Ground state of a quantum tree with four Dirichlet ends

The wires are AD, DE, DF, GJ, BO, BO of length 1; AB, AC, GI, FO of length 2; EG, FH, EO of length 4. On each, the Hamiltonian is −d²/dx². At an end marked O, ψ = 0. At the vertices A to J, ψ is continuous and its outgoing slopes add up to zero. Bound the lowest level λ₁.

Bounds are rounded outwards (lower ones down, upper ones up), and the tabulated energies are rounded up. Gaps come from the printed bounds.

The total length is 26, and cutting AC, EG, FH, GI or GJ would isolate a part from O, so rearrangement onto an interval with one free end gives λ₁ ≥ π²/2704 ≥ 0.00365.

The torsion function w solves −w″ = 1. Its vertex values, named after the vertices, obey Σ(own − neighbour's)/ℓ = Σℓ/2, summed over a vertex's wires, of lengths ℓ:

4A − B − C − 2D = 5
−A + 5B = 4
−A + C = 2
−2A + 6D − 2E − 2F = 3
−4D + 6E − G = 18
−4D + 7F − H = 14
−E + 7G − 2I − 4J = 14
−F + H = 8
−G + I = 2
−2G + 2J = 1

So (A, B, C, D, E, F, G, H, I, J) = (1406, 350, 1578, 1633, 1960, 1404, 3680, 2092, 3852, 3723)/86.

wire | ℓ | w, with x from the first end | maximum | ∫w | ∫w²
AB | 2 | 703/43 − 221x/43 − x²/2 | 703/43 at A | 21.09 | 247.5
AC | 2 | 703/43 + 2x − x²/2 | 789/43 at C | 35.36 | 626.0
AD | 1 | 703/43 + 135x/43 − x²/2 | 18.99 at D | 17.75 | 315.7
DE | 1 | 1633/86 + 185x/43 − x²/2 | 980/43 at E | 20.97 | 441.1
DF | 1 | 1633/86 − 93x/43 − x²/2 | 18.99 at D | 17.74 | 315.3
EG | 4 | 980/43 + 7x − x²/2 | 1840/43 at G | 136.50 | 4792.6
FH | 4 | 702/43 + 4x − x²/2 | 1046/43 at H | 86.64 | 1899.2
GI | 2 | 1840/43 + 2x − x²/2 | 1926/43 at I | 88.25 | 3894.6
GJ | 1 | 1840/43 + x − x²/2 | 43.29 at J | 43.12 | 1859.7
BO | 1 | 175/43 − 307x/86 − x²/2 | 175/43 at B | 2.12 | 5.9
BO | 1 | 175/43 − 307x/86 − x²/2 | 175/43 at B | 2.12 | 5.9
EO | 4 | 980/43 − 159x/43 − x²/2 | 980/43 at E | 50.91 | 822.6
FO | 2 | 702/43 − 308x/43 − x²/2 | 702/43 at F | 16.99 | 188.8

For a positive function, the least value of −w″/w is a lower bound (Barta), so λ₁ ≥ 1/max w ≥ 0.02232. As a trial state, w gives λ₁ ≤ ∫w/∫w² ≈ 539.6/15415, at most 0.03501.

Grounding one more vertex (ψ = 0 there) gives a lowest level of at most λ₂. The new torsion function peaks at 834/23 for A, 566/13 for B, 40.95 for C, 148/5 for D, 22 for E, 36 for F, 58/3 for G, 167/4 for H, 20.48 for I and 20.04 for J. With G grounded it has A = 11, B = 3, C = 13, D = 23/2, E = 32/3, F = 34/3, H = 58/3, I = 2, J = 1/2 and peaks at H, so Barta gives λ₂ ≥ 0.0517.

With more digits, the energy of w is 539.562/15414.8 ≈ 0.035003, and its variance is 26/15414.8 − 0.035003² ≈ 0.0004615. Temple's bound is 0.035003 − 0.0004615/(0.0517 − 0.035003), so λ₁ ≥ 0.00736, no better than Barta's 0.02232. Each further step solves −v″ = w and replaces w by v. The table gives its energy and variance, and Temple's bound both with λ₂ ≥ 0.0517 and with λ₂ ≥ 0.0855, which an exact count of levels proves.

step | upper | variance | lower, with 0.0517 | with 0.0855 | smaller gap/upper | time so far
1 | 0.035003 | 0.0004615 | 0.00736 | 0.02586 | 26% | <1 ms
2 | 0.03213 | 2.20×10⁻⁵ | 0.03100 | 0.03171 | 1.3% | 2 ms
3 | 0.0318061 | 2.7×10⁻⁶ | 0.031670 | 0.031755 | 0.16% | 4 ms
4 | 0.031763635 | 3.62×10⁻⁷ | 0.0317454 | 0.0317568 | 0.022% | 6 ms